Stretching zero-point energy of chlorofluoroborane

Consider the 3 bonds of chlorofluoroborane (SMILES FBCl), leaving out all other motion: 1 is B–Cl (1.751 Å, a = 1.64 Å⁻¹); 2 is B–F (1.315 Å, a = 2.1 Å⁻¹); 3 is B–H (1.184 Å, a = 1.67 Å⁻¹). With Δrᵢ a bond's extension and aᵢ its Morse parameter, let xᵢ = aᵢΔrᵢ ∈ ℝ, pᵢ = −i∂/∂xᵢ and yᵢ = 1 − exp(−xᵢ). Wilson's kinetic matrix and B3LYP/def2-TZVPP force constants, rounded and without couplings under 0.4%, give symmetric matrices g and f. In cm⁻¹, H = p·gp + y·fy, with

p·gp = 5.41p₁² + 10.7p₂² + 50.9p₃² − 5.1p₁p₂ − 4.3p₁p₃ − 5.4p₂p₃,
y·fy = 34200y₁² + 40800y₂² + 35800y₃² + 9700y₁y₂ + 1700y₁y₃ + 2700y₂y₃.

Bound its lowest eigenvalue E. All claims are about this model, not about experiment.

Bounds, including any figure marked "at least", are rounded outwards (lower ones down, upper ones up); within lower bounds, ε and d·η/2 are rounded up, and the bonds' energies down, while the full N is shrunk slightly. The percentages below come from the printed numbers.

Uncoupled, each bond would be a Morse oscillator with energy √(gᵢᵢfᵢᵢ) − gᵢᵢ/4, in all 428.789 + 658.052 + 1337.171 = 2424.012. Since |2gᵢⱼpᵢpⱼ| ≤ ε(gᵢᵢpᵢ² + gⱼⱼpⱼ²) for ε = |gᵢⱼ|/√(gᵢᵢgⱼⱼ), and likewise for f, paying for the cross terms leaves the shares (0.534, 0.548, 0.754) of the gᵢᵢ and (0.845, 0.834, 0.939) of the fᵢᵢ. So E ≥ 288.21 + 445.21 + 1126.24 = 1859.66, and with one quantum in bond 1 the next level is at least 2431.77.

Completing a square with any vector field F(x) gives p·gp ≥ div F − F·g⁻¹F. Take F = N(y − η) for a matrix N with diagonal d, so that div F = Σdᵢ(1 − yᵢ), and put η = f⁻¹d/2. What remains is a quadratic form, and

E ≥ tr N − d·η/2 whenever f − Nᵀg⁻¹N ⪰ 0.

For N = diag(312.5, 531.2, 1241.5) that matrix has the pivots 13200, 8890, 0.484, and E ≥ 2085.2 − 12.59. The choice N = √(gf) makes the matrix vanish. Its trace is half the sum of the harmonic frequencies 790.5, 1311.8, 2699.4, which before their rounding is at least 2400.85. It has d = (408.45, 645.39, 1347.01) and η = (0.00455, 0.00676, 0.0185), whose unrounded values give d·η/2 ≤ 15.54. A rounded version that passes the test exactly is N = [408.45, −77.74, −45.1; −36.72, 645.38, −43.18; −25.27, −27.02, 1347], which gives 2385.29.

From above, take the product of exp(−bᵢ(1 − mᵢ)xᵢ + bᵢyᵢ), with b = (79.51, 61.75, 26.52) and means ⟨y⟩ = m = (0.00485, 0.00691, 0.0185). Its energy is 1204.56 (kinetic) + 1204.58 (variances) + 15.83 (m·fm). Ritz's method multiplies it by polynomials in y. Each distance below is to the best opposite bound, 2385.395 or 2385.436, relative to the anharmonic correction 15.54.

method | bound | distance | time
N diagonal | ≥ 2072.61 | 2010% | 20 ms
N full (9 entries) | ≥ 2385.31 | 0.81% | 4 ms
degree 0 (1 function) | ≤ 2425.0 | 255% | 20 ms
degree 2 (10 functions) | ≤ 2387.2 | 12% | 20 ms
degree 4 (35 functions) | ≤ 2385.52 | 0.80% | 20 ms
degree 6 (84 functions) | ≤ 2385.440 | 0.29% | 20 ms
degree 8 (165 functions) | ≤ 2385.436 | 0.26% | 30 ms

Temple's inequality, with the variance 1.856 at degree 8 and the next level's bound 2431.77, gives E ≥ 2385.395. That beats the full N. So 2385.395 ≤ E ≤ 2385.436 for chlorofluoroborane, and the uncoupled value is too high by at least 38.

Forcing some entries of N to zero, and maximizing its trace again, shows what the 3 kinds of pair with the largest |NᵢⱼNⱼᵢ| are worth; the loss is the fall in the lower bound. Couplings are relative to the geometric mean of the diagonal, and the correlation of the y's is the Ritz state's.

pairs | bonds | in g | in f | correlation | loss
(1,2) | B–Cl, B–F | −0.335 | 0.130 | −0.234 | 120
(2,3) | B–F, B–H | −0.116 | 0.035 | −0.070 | 71
(1,3) | B–Cl, B–H | −0.130 | 0.024 | −0.066 | 80

For other masses, recalculate the full N, and the Ritz value at degree 8 with b and m adapted to the new g. A deuteron on bond 3 makes g₃₃ = 27.59 and 2028.77 ≤ E ≤ 2028.92.

Gaps and ratios use the printed bounds unless stated. Intermediate decimals and uncertified values are each rounded from full precision. The final lower bound is from Temple's inequality. The rounded N that is printed proves less.